Free energy of the spin-½ XY antiferromagnet on the dual bow-tie lattice with two types of bond at T = 3

The infinite dual bow-tie lattice has sites A, B and C in each cell (x,y). With a bare letter meaning cell 0, the bonds of type 1 are the translates of A–B, A–B(1,0), B–C and B–C(−1,0); those of type 2 are the translates of A–C(0,−1). Each site has Pauli matrices X, Y, Z, and H is the sum of XᵢXⱼ + YᵢYⱼ over bonds of type 1 and 2 XᵢXⱼ + 2 YᵢYⱼ over bonds of type 2. Bound f = −T ln tr e^(−H/T) per site.

Bounds are rounded outwards (lower ones down, upper ones up). Gaps and their scale Δ come from the printed numbers, and Δ is rounded up.

Cover the lattice with copies of a tile of N sites. The product of their Gibbs states gives Nf ≤ −T ln tr e^(−H_tile/T) + ⟨cut bonds⟩ (Gibbs–Bogoliubov). For a lower bound, put bonds related by H's symmetries in one class, and divide each coupling in the tile by the share of its class that the tiles keep. H is then the mean of that tiling's symmetric images, and as f is concave in H, Nf is at least the scaled tile's free energy.

The tile 1 = B, 2 = C, 3 = A(0,1) has these levels, with Sᶻ = ΣZᵢ/2.
Sᶻ = ±1/2: on ↑↑↓, ↑↓↑, ↓↑↑, [0, 4, 0; 4, 0, 2; 0, 2, 0] gives −2√5, 0, 2√5
Sᶻ = ±3/2: 0
The trace is 2e^(1.491) + 4 + 2e^(−1.49) ≈ 13.33, and the cut bonds average zero, so f ≤ −2.5900. Scaling 1–2 by 4 makes the trace 2e^(2.98142) + 4 + 2e^(−2.98) ≈ 43.533, so f ≥ −3.7736.

The tile 1 = C(0,−1), 2 = A, 3 = B, 4 = C, 5 = B(1,0), 6 = A(0,1), repeated by (2,0) and (1,1), has these levels.
Sᶻ = 0: the characteristic polynomial has the factor E⁴ − 128E² + 1536, and the levels are −10.705, −8, −4√3, −4√2, −4, −3.661, 0 (×8), 3.661, 4, 4√2, 4√3, 8, 10.705
Sᶻ = ±1: the characteristic polynomial has the factor E⁶ − 128E⁴ + 3072E² − 12288, and the levels are −9.895, −4√2, −5.009, −4 (×2), −2.236, 0 (×3), 2.236, 4 (×2), 5.009, 4√2, 9.895
Sᶻ = ±2: on ↑↑↑↑↑↓, ↑↑↑↑↓↑, ↑↑↑↓↑↑, ↑↑↓↑↑↑, ↑↓↑↑↑↑, ↓↑↑↑↑↑, [0, 0, 4, 0, 0, 0; 0, 0, 2, 0, 2, 0; 4, 2, 0, 2, 0, 0; 0, 0, 2, 0, 2, 0; 0, 2, 0, 2, 0, 4; 0, 0, 0, 0, 4, 0] gives −4√2, −4, 0 (×2), 4, 4√2
Sᶻ = ±3: 0
With them unrounded, the trace is e^(3.57) + 2e^(3.30) + e^(8/3) + e^(2.31) + 5e^(1.89) + … ≈ 216.28, so f ≤ −2.6882. Scaling 2–3, 3–4, 2–5, 4–5 by 2 makes the trace e^(5.08) + 2e^(4.72) + e^(4) + 5e^(2.98) + e^(8/3) + … ≈ 640.9, so f ≥ −3.2315.

These are the bounds from the tiles found to keep the most squared coupling, with times that leave out that search.
N | bonds kept | f ≥ | f ≤ | time
3 | 2 of 5 | −3.7736 | −2.5900 | 0.01 s
6 | 6 of 10 | −3.2315 | −2.6882 | 0.02 s
9 | 10 of 15 | −3.1295 | −2.7187 | 0.05 s
12 | 14 of 20 | −3.0884 | −2.7339 | 2 s

Now order the sites by y, then x, then letter. Give each a shield, a few earlier sites, and let h be its bonds to earlier sites. By strong subadditivity, f is at least the mean over sites of ⟨h⟩ − T[S(site and shield) − S(shield)]. Each term alone is at least −T ln λmax(R), where R is e^(−h/T) traced over the site.
A has the earlier neighbour C(0,−1), and R = 3.029. Its shield then grows by C(−1,0), A(−1,0), C(1,−1), C(2,−1).
B has the earlier neighbours A, C(−1,0), A(−1,0), and R has eigenvalues 2.231 (×4), 2.744 (×2), 3.773 (×2). Its shield then grows by C(1,−1), C(2,−1).
C has the earlier neighbour B, and R = 2.231. Its shield then grows by A, C(1,−1), C(−1,0), C(2,−1).
So −ln(3.029 × 3.773 × 2.231) gives f ≥ −3.24. The Markov entropy decomposition instead minimizes that mean over density matrices that agree wherever their images under H's symmetries overlap, with shields grown to k sites. Its gap to the best tiling's f ≤ −2.7339 is given relative to Δ = 0.851, the most that the best lower bound lets f lie below −T ln 2.
k | unknown averages | f ≥ | gap/Δ | time
1 | 21 | −3.1271 | 46% | 0.1 s
2 | 23 | −3.0116 | 33% | 0.1 s
3 | 49 | −2.9516 | 26% | 0.1 s
4 | 150 | −2.9336 | 23% | 0.2 s
5 | 663 | −2.9300 | 23% | 1 s

These are some uncertified averages in the density matrices that attain those bounds, with a dash where none of them holds the sites.
average | k = 1 | k = 2 | k = 5
⟨XX⟩ on A, B | −0.432 | −0.374 | −0.317
⟨XX⟩ on A, C(0,−1) | −0.583 | −0.577 | −0.581
⟨XX⟩ on A, C(−1,0) | 0.561 | 0.211 | 0.102
⟨XX⟩ on C(0,−1), C(−1,0) | – | −0.287 | −0.066
⟨XX⟩ on A, A(−1,0) | 0.561 | 0.573 | 0.114
⟨XX⟩ on C(−1,0), A(−1,0) | 0.561 | 0.206 | 0.171

For comparison, the high-temperature series −T ln 2 − (8/3)T⁻¹ + (28/9)T⁻³ is no bound. It is set beside the bounds on f here.
T | k = 4 ≥ | tiles ≤ | series
12 | −8.540 | −8.497 | −8.538
6 | −4.599 | −4.510 | −4.589
3 | −2.934 | −2.733 | −2.853
3/2 | −2.529 | −2.112 | −1.896
3/4 | −2.565 | −1.962 | 3.299